Bounds on the lowest ²E₁u and ⁴A₂g levels of H₆³⁺ (regular hexagon, R = 1.25 bohr)

Three electrons move in the continuum around fixed nuclei: H(1), H(2), H(3), H(4), H(5) and H(6) go round a regular hexagon of side R, where R = 1.25. In atomic units Ĥ = h₁ + h₂ + h₃ + 1/r₁₂ + 1/r₁₃ + 1/r₂₃, with h = −∇²/2 − 1/r_H(1) − 1/r_H(2) − 1/r_H(3) − 1/r_H(4) − 1/r_H(5) − 1/r_H(6). Energies omit the nuclear repulsion, 6·1/1.25 + 6·1/2.165 + 3·1/2.5 ≈ 8.771. The point group is D6h, with H(1) at (1.25, 0, 0) and the others placed by symmetry. In each of the sectors ²E₁u (transforming like x) and ⁴A₂g, the levels are E₀ ≤ E₁ ≤ …, with each multiplet counted once. Enclose E₀.

Bounds are rounded outwards (lower ones and ρ down, upper ones up). Percentage gaps come from the printed numbers.

The simplest bound unites the centres. With the hydrogen-like g_A = −∇²/2 − 6/r_A, h = (1/6)g_H(1) + (1/6)g_H(2) + (1/6)g_H(3) + (1/6)g_H(4) + (1/6)g_H(5) + (1/6)g_H(6), so dropping the repulsion and filling each g's shells gives at least −40.5 for doublets (1s² 2s) and −27 for quartets (1s 2s 2p). The states of h below −0.87 are counted by the eigenvalues above 1 of its Birman–Schwinger kernel. Expanding that in 1224 Sturmians, with a bound on the rest, shows that eigenvalue number 29 is at most 0.983, so there are only 28: 5×a₁g + 4×e₁u + 3×a₂u + 2×e₂g + 2×e₁g + b₁u + b₂u + e₂u. Gaussian orbitals |i⟩ approximate those, and b₁u + b₂u + 2×a₁g + e₂g + e₁g + e₁u more allow for correlation. Bounds on their residuals prove h ≥ Σ eᵢ|i⟩⟨i| − 0.87(1 − P), where P projects on all 38. These are the main ones used below, with their radius about the centre of charge and their e:

orbital | √⟨r²⟩ | e
1a₁g | 1.26 | −3.851
1e₁u | 1.54 | −3.098
1a₂u | 1.80 | −2.300
1e₂g | 1.92 | −2.148
2a₁g | 2.3 | −1.938
2e₁u | 3.1 | −1.499

Without repulsion a configuration has its bare energy, the sum of its e. Bazley's projection restores part of the repulsion: by Cauchy–Schwarz, 1/r₁₂ is at least the operator that is (Q r₁₂ Q)⁻¹ on a set Q of orbital pairs and 0 elsewhere. One use of it is to split Ĥ into pairs, as half the sum of hᵢ + hⱼ + 2/rᵢⱼ. Each term is then above −5.985 (³E₁u) as a triplet and −6.419 (¹A₁g) as a singlet. That gives (3/4)(−5.985 − 6.419) ≥ −9.303 for doublets, which have on average 3/2 pairs of each kind, and (3/2)(−5.985) ≥ −8.978 for quartets, whose three pairs are all triplets. With the three projected repulsions kept together, a state with an electron outside P is only known to lie above the other two electrons' bound plus that electron's −0.87. That is a ceiling on the bounds, at −7.017 − 0.87 = −7.887 for doublets and −6.454 − 0.87 = −7.324 for quartets. With all pairs in Q, the sectors with the lowest bounds are:

sector | lowest configuration | bare | configurations | E₀ ≥
²E₁u | (1a₁g)² 1e₁u | −3.851 − 3.851 − 3.098 = −10.800 | 1664 | −9.013
²E₂g | 1a₁g (1e₁u)² | −3.851 − 3.098 − 3.098 = −10.047 | 1608 | −8.417
²A₂u | (1a₁g)² 1a₂u | −3.851 − 3.851 − 2.300 = −10.002 | 808 | −8.330
²A₁g | 1a₁g (1e₁u)² | −3.851 − 3.098 − 3.098 = −10.047 | 934 | −8.300
²A₂g | 1a₁g (1e₁u)² | −3.851 − 3.098 − 3.098 = −10.047 | 759 | −8.180
⁴A₂g | 1a₁g (1e₁u)² | −3.851 − 3.098 − 3.098 = −10.047 | 405 | −8.549
⁴E₁g | 1a₁g 1e₁u 1a₂u | −3.851 − 3.098 − 2.300 = −9.249 | 681 | −7.808
⁴B₂u | 1a₁g 1e₁u 1e₂g | −3.851 − 3.098 − 2.148 = −9.097 | 355 | −7.728
⁴B₁u | 1a₁g 1e₁u 1e₂g | −3.851 − 3.098 − 2.148 = −9.097 | 355 | −7.721
⁴E₁u | 1a₁g 1e₁u 1e₂g | −3.851 − 3.098 − 2.148 = −9.097 | 743 | −7.638

The next bare energies in ²E₁u are (1e₁u)³ at −9.294, (1a₁g)² 2e₁u at −9.201 and 1a₁g 1e₁u 1e₂g at −9.097. The next bare energies in ⁴A₂g are 1a₁g 1e₁u 2e₁u at −8.448, 1a₁g (1e₂g)² at −8.147 and (1e₁u)² 2a₁g at −8.134. With Q limited to pairs of the lowest orbitals (41 s in all), the ceiling and the first two levels' bounds are:

orbitals | ²E₁u ceiling | E₀ ≥ | E₁ ≥ | ⁴A₂g ceiling | E₀ ≥ | E₁ ≥
3 | −7.935 | −9.137 | −8.641 | −7.362 | −8.652 | −8.149
4 | −7.932 | −9.133 | −8.641 | −7.362 | −8.652 | −8.149
6 | −7.929 | −9.103 | −8.559 | −7.354 | −8.615 | −7.984
9 | −7.911 | −9.076 | −8.541 | −7.342 | −8.597 | −7.972
13 | −7.908 | −9.061 | −8.101 | −7.337 | −8.584 | −7.530
18 | −7.902 | −9.051 | −8.095 | −7.334 | −8.576 | −7.527
28 | −7.901 | −9.046 | ceiling | −7.333 | −8.572 | ceiling
31 | −7.894 | −9.036 | ceiling | −7.330 | −8.566 | ceiling
38 | −7.887 | −9.013 | ceiling | −7.324 | −8.549 | ceiling

For a normalized ψ of K symmetrized correlated Gaussians, λ = ⟨Ĥ⟩ is an upper bound and r = (Ĥ − λ)ψ is the residual. If λ < ρ ≤ E₁, then (Ĥ − E₀)(Ĥ − ρ) ≥ 0, which gives Temple's E₀ ≥ λ − ‖r‖²/(ρ − λ). Even with half its kinetic energy, h is certified to stay above −4.5. So with T the electrons' kinetic energy and any s > 0, Ĥ + c ≥ (T + s)/2 for c = 13.5 + s/2. Dividing the product by Ĥ + c discounts the residual's short wavelengths, and gives the weighted bound E₀ ≥ λ − μ(ρ + c)/(ρ − λ) for a certified μ ≥ 2⟨r|(T + s)⁻¹|r⟩. Both norms are rounded up far enough to cover the rounding of λ.

²E₁u has ρ = −7.887, s = 2 and c = 14.5:

K | λ | ‖r‖² | μ | Temple's bound | weighted bound | seconds
1 | −8.797 | 2.59 | 0.279 | −11.65 | −10.825 | 0.5
2 | −8.851 | 1.88 | 0.175 | −10.81 | −10.052 | 0.8
4 | −8.893 | 1.68 | 0.122 | −10.57 | −9.695 | 2.3
8 | −8.942 | 0.897 | 0.0458 | −9.793 | −9.230 | 6.3
16 | −8.958 | 0.787 | 0.0201 | −9.693 | −9.083 | 19
32 | −8.9649 | 0.444 | 0.00753 | −9.377 | −9.0111 | 64
64 | −8.9674 | 0.249 | 0.00194 | −9.198 | −8.9793 | 220

In the last row ρ − λ = 1.0804, so the weighted bound subtracts 0.00194·6.613/1.0804 ≤ 0.0119.

⁴A₂g has ρ = −7.324, s = 2 and c = 14.5:

K | λ | ‖r‖² | μ | Temple's bound | weighted bound | seconds
1 | −8.417 | 2.47 | 0.206 | −10.68 | −9.770 | 0.4
2 | −8.486 | 1.91 | 0.0846 | −10.13 | −9.009 | 1.0
4 | −8.512 | 1.16 | 0.0331 | −9.489 | −8.712 | 2.1
8 | −8.5230 | 0.819 | 0.0153 | −9.207 | −8.6146 | 5.4
16 | −8.5283 | 0.375 | 0.00424 | −8.840 | −8.5536 | 20
32 | −8.52982 | 0.233 | 0.00119 | −8.724 | −8.53691 | 67
64 | −8.53022 | 0.132 | 0.000241 | −8.640 | −8.53166 | 270

In the last row ρ − λ = 1.20622, so the weighted bound subtracts 0.000241·7.176/1.20622 ≤ 0.00144.

Here are the lower bounds together. In brackets is each one's gap to the best upper bound, relative to the ionization energy (the ion's ground energy, from a separate trial function, less this level's upper bound: −6.995 + 8.967 = 1.972 for ²E₁u) and the mean electron repulsion (1.446 for ⁴A₂g).

method | ²E₁u | ⁴A₂g
united centres | −40.5 (1599%) | −27 (1277%)
bare | −10.800 (93%) | −10.047 (105%)
pairs | −9.303 (17%) | −8.978 (31%)
Bazley, 38 orbitals | −9.013 (2.3%) | −8.549 (1.3%)
Temple | −9.198 (12%) | −8.640 (7.6%)
weighted | −8.9793 (0.60%) | −8.53166 (0.10%)
E₀ ∈ | [−8.9793, −8.9674] | [−8.53166, −8.53022]

⁴A₂g − ²E₁u is in [0.43574, 0.44908], and the first row whose bound on ⁴A₂g proves that order is "Bazley, 38 orbitals". Adding at least 8.771 for the centres puts ²E₁u above −0.209, at least 1.291 above separated ground-state H + H + H + H⁺ + H⁺ + H⁺ (−1/2 − 1/2 − 1/2 = −1.5). Adding at least 8.771 for the centres puts ⁴A₂g above 0.239, at least 1.739 above separated ground-state H + H + H + H⁺ + H⁺ + H⁺. The lowest doublet is ²E₁u, as the same methods give ²E₂g ≥ −8.417, ²A₂u ≥ −8.330, ²A₁g ≥ −8.300 and at least −8.180 in every other sector. The lowest quartet is ⁴A₂g, as the same methods give ⁴E₁g ≥ −7.808, ⁴B₂u ≥ −7.728, ⁴B₁u ≥ −7.721 and at least −7.638 in every other sector. The last trial functions have these means, which are not bounds (Σ runs over the electrons or their pairs, and equivalent centres are averaged):

state | kinetic energy | r₁₂ | Σ1/rᵢⱼ | Σ1/r_H(1)
²E₁u | 2.849 | 2.14 | 1.685 | 2.250
⁴A₂g | 3.418 | 2.33 | 1.446 | 2.232